Casimir bounds for Cr₁₅ as an elongated triangular cupola

All 15 sites are Cr³⁺ (s = 3/2). H = Σ J Sᵢ·Sⱼ over 27 bonds (model values, cm⁻¹):
J = 4 on the path 1–2–…–6, the path 7–8–…–12, 1–6, 1–7, 1–13, 2–8, 2–13, 3–9, 3–14, 4–10, 4–14, 5–11, 5–15, 6–12, 6–15, 7–12, 13–14, 13–15, 14–15
Bound E₀, the lowest of its 1.1×10⁹ energies, by splitting H into solvable pieces.

Bounds, including those in the coupled state's steps, are rounded outwards (lower ones down, upper ones up). Gaps, the slack and its shares come from the printed numbers.

If H is a sum of pieces, E₀ is at least the sum of their lowest eigenvalues. S(A) sums the spins on the sites A, so S(A)² = Σ s(s+1) + 2Σ Sᵢ·Sⱼ. Two such spins of sizes a and b, coupled to c (written a ⊗ b → c), have S(A)·S(B) = [c(c+1) − a(a+1) − b(b+1)]/2. Images are under the 6 symmetries generated by (1 2)(3 6)(4 5)(7 8)(9 12)(10 11)(14 15) and (1 3 5)(2 4 6)(7 9 11)(8 10 12)(13 14 15).

Minimizing each bond, E₀ ≥ −27×4×(3/2)×(3/2 + 1) = −405. That would need S₁·S(2,6,7,13) = −4×3.75 = −15, below its minimum −10.5.

A star is a site with some of its neighbours. A linear program shares the couplings among stars:
  2 S₁·S(2,6,7,13) ≥ −2×(3/2)×(6 + 1) = −21 [6 images]
  2 S₁₃·S(1,2,14,15) ≥ −2×(3/2)×(6 + 1) = −21; likewise S₁₄·S(3,4,13,15) and S₁₅·S(5,6,13,14)
  2 S₇·S(1,8,12) ≥ −2×(3/2)×(9/2 + 1) = −16.5 [6 images]
Pairs in several pieces get their full J: 2×2 = 4 on 1–2, 1–6, 1–7, 1–13, 7–8, 7–12, 13–14 (and pairs equivalent by symmetry). So E₀ ≥ −6×21 − 3×21 − 6×16.5 = −288. No weights do better: ⟨Sᵢ·Sⱼ⟩ = −2.25 on 1–2, 1–7, 1–13, 7–8; −3.75 on 1–6, 7–12; −3 on 13–14 (and images) obeys all such inequalities at this energy. But it makes S(13,14,15)² = 11.25 + 2×(−3×3) = −6.75, below its minimum 0.75.

Adding triangles:
  2 S₇·S(1,8,12) ≥ −2×(3/2)×(9/2 + 1) = −16.5 [6 images]
  2 S₁·S(6,7) ≥ −2×(3/2)×(3 + 1) = −12; likewise S₂·S(3,8), S₃·S(2,9), S₄·S(5,10), S₅·S(4,11) and S₆·S(1,12)
  2 S(1,2,13)² ≥ 2×(1/2)×(3/2) = 1.5; likewise S(3,4,14)² and S(5,6,15)²
  2 S(13,14,15)² ≥ 2×(1/2)×(3/2) = 1.5
Pairs in several pieces get their full J: 2×2 = 4 on 1–6, 1–7, 7–8, 7–12 (and pairs equivalent by symmetry). Subtract the squares' s(s+1) terms, 24×3.75 = 90. So E₀ ≥ −6×16.5 − 6×12 + 3×1.5 + 1.5 − 90 = −255. Bicliques such as S(1,8)·S(2,7) gain nothing.

S(A)², S(B)² and S(A)·S(B) commute, so mixed pieces are solvable too, bonded or not:
  1.6 S₁·S(2,6,7,13) + 0.24 S(2,6,7,13)² is least at 3/2 ⊗ 5 → 7/2: 1.6×(−9) + 0.24×30 = −7.2 [6 images]
  −0.48 S(1,13)·S(2,3,8) + 0.17 S(1,13)² + 0.2 S(2,3,8)² is least at 3 ⊗ 7/2 → 13/2: −0.48×10.5 + 0.17×12 + 0.2×15.75 = 0.15 [6 images]
  0.48 S₁₃·S(1,2,14,15) + 0.09 S(1,2,14,15)² is least at 3/2 ⊗ 4 → 5/2: 0.48×(−7.5) + 0.09×20 = −1.8 [3 images]
  −0.18 S(13,14)·S(5,6,15) + 0.02 S(13,14)² + 0.79 S(5,6,15)² is least at 2 ⊗ 1/2 → 5/2: −0.18×1 + 0.02×6 + 0.79×0.75 = 0.5325 [3 images]
  2 S₇·S(1,8,12) ≥ −2×(3/2)×(9/2 + 1) = −16.5 [6 images]
  1.59 S(13,14,15)² ≥ 1.59×(1/2)×(3/2) = 1.1925
  −0.88 S₁·S₁₂ ≥ −0.88×(3/2)×(3/2) = −1.98; likewise S₂·S₉, S₃·S₈, S₄·S₁₁, S₅·S₁₀ and S₆·S₇
Pairs in several pieces get their full J: 2×1.6 + 1.58 + 0.18 − 2×0.48 = 4 on 1–2; 0.48 − 0.48 = 0 on 1–3, 1–8, 7–13; 2×1.6 + 2×0.4 = 4 on 1–6; 2 + 1.6 + 0.4 = 4 on 1–7; 0.48 + 0.4 − 0.88 = 0 on 1–12; 1.6 + 1.58 + 2×0.48 + 0.34 − 0.48 = 4 on 1–13; 0.18 − 0.18 = 0 on 1–14; 0.48 + 0.18 − 0.18 − 0.48 = 0 on 1–15; 2×2 = 4 on 7–8, 7–12; 3.18 + 2×0.48 + 0.18 + 0.04 − 2×0.18 = 4 on 13–14 (and pairs equivalent by symmetry). Subtract the squares' s(s+1) terms, 24.48×3.75 = 91.8. So E₀ ≥ −6×7.2 + 6×0.15 − 3×1.8 + 3×0.5325 − 6×16.5 + 1.1925 − 6×1.98 − 91.8 = −247.59.

Any state's mean energy bounds E₀ from above. A collinear state with 2, 4, 6, 7, 9, 11, 13 down frustrates 2–13, 3–14, 5–15, 14–15 and gives −23×9 + 4×9 = −171. In a coupled state Sᵢ acts as gᵢS(A) (projection theorem), with g = 1 at first. Joining A to B adds the energy K times the product S(A)·S(B), where K = Σ J gᵢgⱼ over the bonds between them:
  Align S(1,8,12) to 9/2: g = 1/3.
  Align S(4,9) to 3: g = 1/2.
  S₁₄ with S₁₅, 3/2 ⊗ 3/2 → 1: product (2 − 3.75 − 3.75)/2 = −2.75, K = 4, energy −11; g scales by 1/2 and 1/2.
  S(1,8,12) with S₇, 9/2 ⊗ 3/2 → 3: product (12 − 24.75 − 3.75)/2 = −8.25, K = 3×4×(1/3) = 4, energy −33; g scales by (24.75 − 8.25)/12 = 11/8 and −3/8.
  S(1,7,8,12) with S₅, 3 ⊗ 3/2 → 9/2: product (24.75 − 12 − 3.75)/2 = 4.5, K = 0, energy 0; g scales by (12 + 4.5)/24.75 = 2/3 and 1/3.
  S(1,5,7,8,12) with S₆, 9/2 ⊗ 3/2 → 3: product (12 − 24.75 − 3.75)/2 = −8.25, K = 2×4×(11/36) + 4×(1/3) = 34/9, energy −187/6; g scales by (24.75 − 8.25)/12 = 11/8 and −3/8.
  S(1,5,6,7,8,12) with S₁₀, 3 ⊗ 3/2 → 9/2: product (24.75 − 12 − 3.75)/2 = 4.5, K = 0, energy 0; g scales by (12 + 4.5)/24.75 = 2/3 and 1/3.
  S₁₃ with S(14,15), 3/2 ⊗ 1 → 1/2: product (0.75 − 3.75 − 2)/2 = −2.5, K = 2×4×(1/2) = 4, energy −10; g scales by (3.75 − 2.5)/0.75 = 5/3 and −2/3.
  S(1,5,6,7,8,10,12) with S₁₁, 9/2 ⊗ 3/2 → 3: product (12 − 24.75 − 3.75)/2 = −8.25, K = 4×(11/36) + 4×(1/3) + 4×(121/432) = 397/108, energy −4367/144; g scales by (24.75 − 8.25)/12 = 11/8 and −3/8.
  S(1,5,6,7,8,10,11,12) with S₃, 3 ⊗ 3/2 → 9/2: product (24.75 − 12 − 3.75)/2 = 4.5, K = 0, energy 0; g scales by (12 + 4.5)/24.75 = 2/3 and 1/3.
  S(1,3,5,6,7,8,10,11,12) with S(4,9), 9/2 ⊗ 3 → 3/2: product (3.75 − 24.75 − 12)/2 = −16.5, K = 2×4×(1/3)×(1/2) + 4×(121/432)×(1/2) + 4×(1331/5184)×(1/2) + 2×4×(11/36)×(1/2) = 9407/2592, energy < −59.88; g scales by (24.75 − 16.5)/3.75 = 11/5 and −6/5.
  S(1,3…12) with S(13,14,15), 3/2 ⊗ 1/2 → 2: product (6 − 3.75 − 0.75)/2 = 0.75, K = 4×(14641/25920)×(5/3) + 4×(−1/3)×(11/15) + 4×(−3/5)×(−1/3) + 4×(−1/3)×(1331/2160) + 4×(−121/240)×(−1/3) < 3.44, energy < 2.58; g scales by (3.75 + 0.75)/6 = 3/4 and 1/4.
  S(1,3…15) with S₂, 2 ⊗ 3/2 → 1/2: product (0.75 − 6 − 3.75)/2 = −4.5, K = 2×4×(14641/34560) + 4×(11/20) + 4×(5/12) = 6269/864, energy −6269/192.
So E₀ ≤ −11 − 33 − 187/6 − 10 − 4367/144 − 59.88 + 2.58 − 6269/192 < −205.44, with S = 1/2.

method | certified E₀ | relative gap to −221.50
27 bonds | ≥ −405.00 | 83%
+ 123 stars | ≥ −288.00 | 30%
+ 4 triangles | ≥ −255.00 | 15%
+ 9 bicliques | ≥ −255.00 | 15%
31 pieces as above | ≥ −247.59 | 12%
best mixed pieces found on pairs, ≤ 6 connected sites, stars or bicliques (0.3 s) | ≥ −245.62 | 11%
SDP, ⟨O†O⟩ ≥ 0 for O linear in the spins (21 moments, <0.1 s) | ≥ −308.80 | 39%
SDP, O quadratic (987 moments, 2 s) | ≥ −228.22 | 3.0%
collinear | ≤ −171.00 | 23%
coupled | ≤ −205.44 | 7.3%
matrix-product state (80 multiplets kept, S = 1/2, 4 s) | ≤ −221.50 | 0

Uncertified ⟨Sᵢ·Sⱼ⟩, averaged over images, in the matrix-product state (coupled state in brackets): −1.91 (−2.47) on 1–2, −2.65 (−2.44) on 1–6, −2.62 (−2.49) on 1–7, −0.96 (−0.21) on 1–13, −2.52 (−2.53) on 7–8, −2.63 (−2.54) on 7–12, −1.58 (−1.75) on 13–14. The last split's slack, −221.5 + 247.59 = 26.09, divides among its pieces by how far their means in that state (from unrounded correlations) exceed their minima:
piece | mean | minimum | share with images
−0.18 S(13,14)·S(5,6,15) + 0.02 S(13,14)² + 0.79 S(5,6,15)² | 3.22 | 0.5325 | 31%
−0.48 S(1,13)·S(2,3,8) + 0.17 S(1,13)² + 0.2 S(2,3,8)² | 1.19 | 0.15 | 24%
2 S₇·S(1,8,12) | −15.56 | −16.5 | 22%
1.6 S₁·S(2,6,7,13) + 0.24 S(2,6,7,13)² | −6.76 | −7.2 | 10%
1.59 S(13,14,15)² | 2.8 | 1.1925 | 6%
0.48 S₁₃·S(1,2,14,15) + 0.09 S(1,2,14,15)² | −1.44 | −1.8 | 4%
−0.88 S₁·S₁₂ | −1.84 | −1.98 | 3%